Certified bond orders and charges of the indenyl anion in the Hubbard model

The neutral parent is C₉H₇, with the SMILES [CH]1C=Cc2ccccc21. Its nine carbons, numbered in that order, have one π orbital each, and the 10 bonds are 1–2–…–9, 1–9 and 4–9. The Hamiltonian is H = −t Σ hᵢⱼ + U Σ nᵢ↑nᵢ↓, where hᵢⱼ = Σσ (c†ᵢσ cⱼσ + h.c.) hops along a bond. Here t = 1 and U = 3, so energies are in units of t.

Consider the lowest state of this finite lattice model with 10 π electrons and total spin S = Sᶻ = 0, or the equal mixture if there are several. We bound its expectation values of 12 local operators X, such as h₅₆, n₁, n₅↑n₅↓ and S₅·S₆. A bond's order is ⟨hᵢⱼ⟩/2.

Bounds are rounded outwards (lower ones down, upper ones up). Ratios and percentages come from the printed numbers.

The Hückel levels are −2.323, −1.545, −1.194, −0.729, −0.295, 0.902, 1.295, 1.695 and 2.194, so 10 free electrons close a shell below a gap of 1.197. Atom by atom, the frontier orbitals are (0.54, 0, −0.54, −0.16, 0.34, 0.26, −0.26, −0.34, 0.16) at −0.295 and (0.15, −0.34, 0.15, 0.20, −0.54, 0.29, 0.29, −0.54, 0.20) at 0.902. A Lanczos vector of spin 0 over 15,876 determinants shows that the lowest singlet has ⟨H⟩ ≤ −5.0090, against −3.8764 for the best determinant found, a correlation energy of 1.1326. So that singlet's ⟨X⟩ lies between the least and greatest values over all moments that obey its ceiling on ⟨H⟩, make ⟨A†B⟩ a positive semidefinite matrix, and have ⟨A†Z⟩ = 0 for Z = Σnᵢ − 10 and the total Sᶻ and S⁺. They are also invariant under spin rotations and the symmetry (1↔3, 4↔9, 5↔8, 6↔7). A and B run over 1, cᵢσ, nᵢ, nᵢ↑nᵢ↓, cᵢ↑cᵢ↓ and the spins Sᵢ and the families below, together with adjoints, spin-rotated images and i ↔ j.

level | added | moments | ⟨H⟩ ≥ | room under the ceiling | room/correlation energy | seconds for all X
1 | nᵢ↓cᵢ↑ on the 9 atoms | 202 | −5.6118 | 0.6028 | 53% | 1.9
2 | Sᶻᵢcⱼ↑ + S⁻ᵢcⱼ↓ on the 10 bonds | 430 | −5.2845 | 0.2755 | 24% | 5.7
3 | Sᶻᵢcₖ↑ + S⁻ᵢcₖ↓ on the 13 pairs i, k two bonds apart; c†ⱼ↓cᵢ↑cᵢ↓ on the 10 bonds | 1427 | −5.1695 | 0.1605 | 14% | 66
4 | stationarity conditions, ⟨[H, A†B]⟩ = 0, true of any eigenstate, for A and B of the form cᵢ↑ or nᵢ↓cᵢ↑ | 1469 | −5.1615 | 0.1525 | 13% | 76

Each end of each interval on ⟨X⟩ has its own verified certificate.

X | free electrons | level 1 | level 2 | level 3 | level 4 | symmetry-averaged trial state
h₁₂ | 1.318 | [0.56, 1.42] | [0.81, 1.38] | [0.919, 1.341] | [0.984, 1.257] | 1.195
h₁₉ | 1.132 | [0.31, 1.57] | [0.64, 1.44] | [0.765, 1.356] | [0.860, 1.221] | 1.098
h₄₅ | 1.107 | [0.27, 1.57] | [0.51, 1.40] | [0.639, 1.312] | [0.755, 1.160] | 0.961
h₄₉ | 0.972 | [−0.04, 1.61] | [0.26, 1.38] | [0.411, 1.256] | [0.579, 1.075] | 0.882
h₅₆ | 1.446 | [0.42, 1.75] | [0.73, 1.64] | [0.882, 1.570] | [0.981, 1.441] | 1.306
h₅₆ − h₄₉ | 0.474 | [−0.71, 1.35] | [−0.31, 1.02] | [−0.106, 0.876] | [0.060, 0.686] | 0.424
n₁ | 1.252 | [0.82, 1.47] | [0.94, 1.39] | [1.005, 1.342] | [1.083, 1.251] | 1.184
n₅ | 1.034 | [0.79, 1.42] | [0.87, 1.28] | [0.910, 1.221] | [1.004, 1.141] | 1.052
n₁↑n₁↓ | 0.392 | [0.01, 0.50] | [0.09, 0.43] | [0.130, 0.393] | [0.162, 0.330] | 0.271
n₅↑n₅↓ | 0.267 | [0.01, 0.45] | [0.05, 0.34] | [0.080, 0.292] | [0.114, 0.241] | 0.175
S₄·S₉ | −0.089 | [−0.67, 0.67] | [−0.40, 0.10] | [−0.298, 0.044] | [−0.272, 0.027] | −0.113
S₅·S₆ | −0.196 | [−0.68, 0.68] | [−0.54, −0.07] | [−0.487, −0.139] | [−0.445, −0.175] | −0.337

Level 3 proves that atom 1 has a negative π charge. Level 4 proves that bond 5–6 has a higher order than 4–9, that the interaction lowers ⟨n₅↑n₅↓⟩ and that atom 5 has a negative π charge. No level proves that the interaction lowers ⟨S₅·S₆⟩, as in the trial state. Subtracting level 4's intervals of h₅₆ and h₄₉ would give [−0.094, 0.862], 1.53 times as wide as bounding the difference itself. Stationarity narrows the intervals by 13% for S₄·S₉ up to 56% for n₅.

A worse trial state raises the ceiling. At level 3 the interval for h₄₉ then grows like this:

ceiling raised by | room | interval | width/√room
0 | 0.1605 | [0.411, 1.256] | 2.1
0.2 | 0.3605 | [0.183, 1.436] | 2.1
0.5 | 0.6605 | [−0.064, 1.606] | 2.1
2 | 2.1605 | [−0.858, 1.957] | 1.9

From the first row to the third, the width goes as the room to the power 0.48, near the ½ expected if the least energy at fixed ⟨X⟩ is quadratic in ⟨X⟩.